3-state Potts model on the ABC-stacked kagome lattice, with J₁, J₂, J₃ and J₃′

The infinite ABC-stacked kagome lattice has sites (3,0,0), (1,1,0), (0,1,1), repeated with periods (2,0,1), (0,2,−1) and (−2,2,1), with metric R² = x² + xy + y² + 4z². Each site has one of 3 colours s, and H = Σ J δ(sᵢ, sⱼ), counting each pair once, with couplings labelled by symmetry class.

class | R² | example | pairs per site
1 | 3 | (3,0,0) to (1,1,0) | 2
2 | 5 | (1,1,0) to (0,1,1) | 2
3 | 8 | (−2,1,0) to (0,1,1) | 2
3′ | 8 | (0,3,0) to (0,1,1) | 1

Bound the ground-state energy per site, E₀, for (J₁, J₂, J₃, J₃′) = (−6, −3, 1, 2), (4, −1, −4, 3) and (5, 3, 1, 1).

With spatial averages P = ⟨δ(sᵢ, sⱼ)⟩, the energy per site is E = 2J₁P₁ + 2J₂P₂ + 2J₃P₃ + J₃′P₃′. An inequality that holds in every state of a small cluster can be averaged over all the cluster's symmetry images. That makes it a linear constraint on these moments in any configuration, periodic or not. Below, a, b, c, … are the values on a cluster's sites, in order, and brackets give the classes of their pairs. Each step adds a constraint that the last optimum violates, and minimizes E again. The steps were picked from a wider search, with the final certificate known.

For (−6, −3, 1, 2), E = −12P₁ − 6P₂ + 2P₃ + 2P₃′. Term by term, E ≥ −18 at the moments (P₁, P₂, P₃, P₃′) = (1, 1, 0, 0).
On the right triangle a (1,1,0), b (0,3,0), c (0,1,1) [ab in class 1; ac in 2; bc in 3′], weights −1, 1, 1 give ⟨Σ N²⟩ = 3 − 2P₁ − 2P₂ + 2P₃′ ≥ 1, or L₁ = 1 − P₁ − P₂ + P₃′ ≥ 0. Here N is the total weight of the sites of one colour, and 3 integers with a given sum have the least Σ N² when as equal as possible. It was −1 at the last optimum; now linear programming gives E ≥ −16 at (1, 1, 0, 1).
On the right triangle a (2,−1,0), b (1,1,0), c (0,1,1) [ab in 1; bc in 2; ac in 3], weights 1, −1, 1 give ⟨Σ N²⟩ = 3 − 2P₁ − 2P₂ + 2P₃ ≥ 1, or L₂ = 1 − P₁ − P₂ + P₃ ≥ 0. It was −1; now E ≥ −14 at (1, 1, 1, 1).
The certificate is E + 14 = 2L₁ + 2L₂ + 8(1 − P₁) + 2(1 − P₂), in which no term is negative. From above, a search of periodic cells suggests colour 1 everywhere. Per cell 6 of 6, 6 of 6, 6 of 6 and 3 of 3 pairs are alike, which matches the optimum, so E₀ = −14.
Relative to the ordering energy (a uniformly random configuration’s energy minus this one’s), −14/3 + 14 = 28/3, the gap went 43%, 21%, 0, and dropping one constraint reopens it to 21% (L₁) or 21% (L₂). As P₃ = 1 + L₂ − (1 − P₁) − (1 − P₂), and P₃ ≤ 1 always, any configuration within ε of E₀ has 1 − (1/2)ε ≤ P₃ ≤ 1.

For (4, −1, −4, 3), E = 8P₁ − 2P₂ − 8P₃ + 3P₃′. With L₁ and L₂, E ≥ −10 at (0, 1, 1, 0).
On the sites of L₂, weights 1, 1, −1 give ⟨Σ N²⟩ = 3 + 2P₁ − 2P₂ − 2P₃ ≥ 1, or L₃ = 1 + P₁ − P₂ − P₃ ≥ 0. It was −1; now E ≥ −8 at (0, 0, 1, 0).
On the rectangle a (−1,0,1), b (0,1,1), c (0,−1,2), d (1,0,2) [ab, cd in 1; ac, bd in 2; ad, bc in 3′], unit weights give ⟨Σ N²⟩ = 4 + 4P₁ + 4P₂ + 4P₃′ ≥ 4+1+1, or L₄ = −1 + 2P₁ + 2P₂ + 2P₃′ ≥ 0. It was −1; now E ≥ −13/2 at (0, 0, 1, 1/2).
The certificate is E + 13/2 = 5L₃ + (3/2)L₄ + 3(1 − P₃). Take colour 1 at (2,−1,0), (1,1,0), (3,3,0), (1,−1,1), (0,1,1), (3,1,1), (2,1,2), (0,3,3); colour 2 at (2,1,−1), (3,0,0), (0,3,0), (3,−2,1), (1,2,1), (2,3,1), (1,0,2), (0,1,4); otherwise colour 3, with periods (4,0,2), (0,4,−2), (−4,4,2) (24-site cell). Per cell 12 of 48, 12 of 48, 48 of 48 and 0 of 24 pairs are alike, and the moments are (1/4, 1/4, 1, 0), so E₀ = −13/2.
Relative to the ordering energy, 1/3 + 13/2 = 41/6, the gap went 51%, 22%, 0, and dropping one constraint reopens it to 51% (L₃) or 22% (L₄). The simpler choice of colour 1 at (2,−1,0), (1,1,0), (1,−1,1), (0,1,1); colour 2 at (0,3,0), (1,3,2), (1,1,3), (0,1,4); otherwise colour 3, with periods (2,0,1), (0,4,−2), (−4,4,2) (12-site cell) has moments (1/6, 1/6, 1, 1/3), so the certificate's nonzero term is L₄ = 1/3, and it lies (3/2)·(1/3) = 1/2 above the lower bound.

For (5, 3, 1, 1), E = 10P₁ + 6P₂ + 2P₃ + P₃′. With L₁ to L₄, E ≥ 1/2 at (0, 0, 0, 1/2).
On the tetrahedron a (1,1,0), b (−1,2,0), c (0,3,0), d (0,1,1) [ab, ac, bc in 1; ad, bd in 2; cd in 3′], unit weights give ⟨Σ N²⟩ = 4 + 6P₁ + 4P₂ + 2P₃′ ≥ 4+1+1, or L₅ = −1 + 3P₁ + 2P₂ + P₃′ ≥ 0. It was −1/2; now E ≥ 1 at (0, 0, 0, 1).
On the rectangle a (2,−1,0), b (1,1,0), c (1,−1,1), d (0,1,1) [ab, cd in 1; ac, bd in 2; ad, bc in 3], unit weights give ⟨Σ N²⟩ = 4 + 4P₁ + 4P₂ + 4P₃ ≥ 4+1+1, or L₆ = −1 + 2P₁ + 2P₂ + 2P₃ ≥ 0. It was −1; now E ≥ 2 at (0, 0, 1/2, 1).
On a (1,−2,0), b (−1,−1,0), c (2,−1,0), d (−2,1,0), e (1,1,0), f (−1,2,0), g (1,−1,1), k (−1,0,1), l (0,1,1), with [ab] for δ(a, b), add these lines, whose means follow the arrows:
  2([ab] + [ce] + [df] + [gk] + [gl] + [kl]) + [ac] + [bd] + [ef] → 15P₁
  2([ag] + [bk] + [cg] + [dk] + [el] + [fl]) → 12P₂
  [ak] + [bg] + [cl] + [dl] + [eg] + [fk] → 6P₃
Over 3⁹ states the least sum is 4, so L₇ = −4 + 15P₁ + 12P₂ + 6P₃ ≥ 0. It was −1; now E ≥ 7/3 at (0, 0, 2/3, 1).
The certificate is E − 7/3 = L₅ + (1/3)L₇ + 2P₁. Take colour 1 where x + 2z ≡ 1 mod 4; colour 2 for 0, 2; otherwise colour 3 (6-site cell). Per cell 0 of 12, 0 of 12, 8 of 12 and 6 of 6 pairs are alike, which matches the optimum, so E₀ = 7/3.
Relative to the ordering energy, 19/3 − 7/3 = 4, the gap went 46%, 33%, 8.3%, 0, and dropping one constraint reopens it to 13% (L₅) or 8.3% (L₇). For general couplings the multipliers are J₃′ on L₅, J₃/3 on L₇, 2J₁ − 5J₃ − 3J₃′ on P₁ and 2J₂ − 4J₃ − 2J₃′ on P₂. Varying J₃ alone, the proof holds for 0 ≤ J₃ ≤ 1. Below 0 the structure is beaten by colour 1 at (0,1,1); colour 2 at (1,1,0); otherwise colour 3, with periods (2,0,1), (0,2,−1), (−2,2,1) (3-site cell), with moments (0, 0, 1, 1).

The searches whose results were kept took 0.5 s.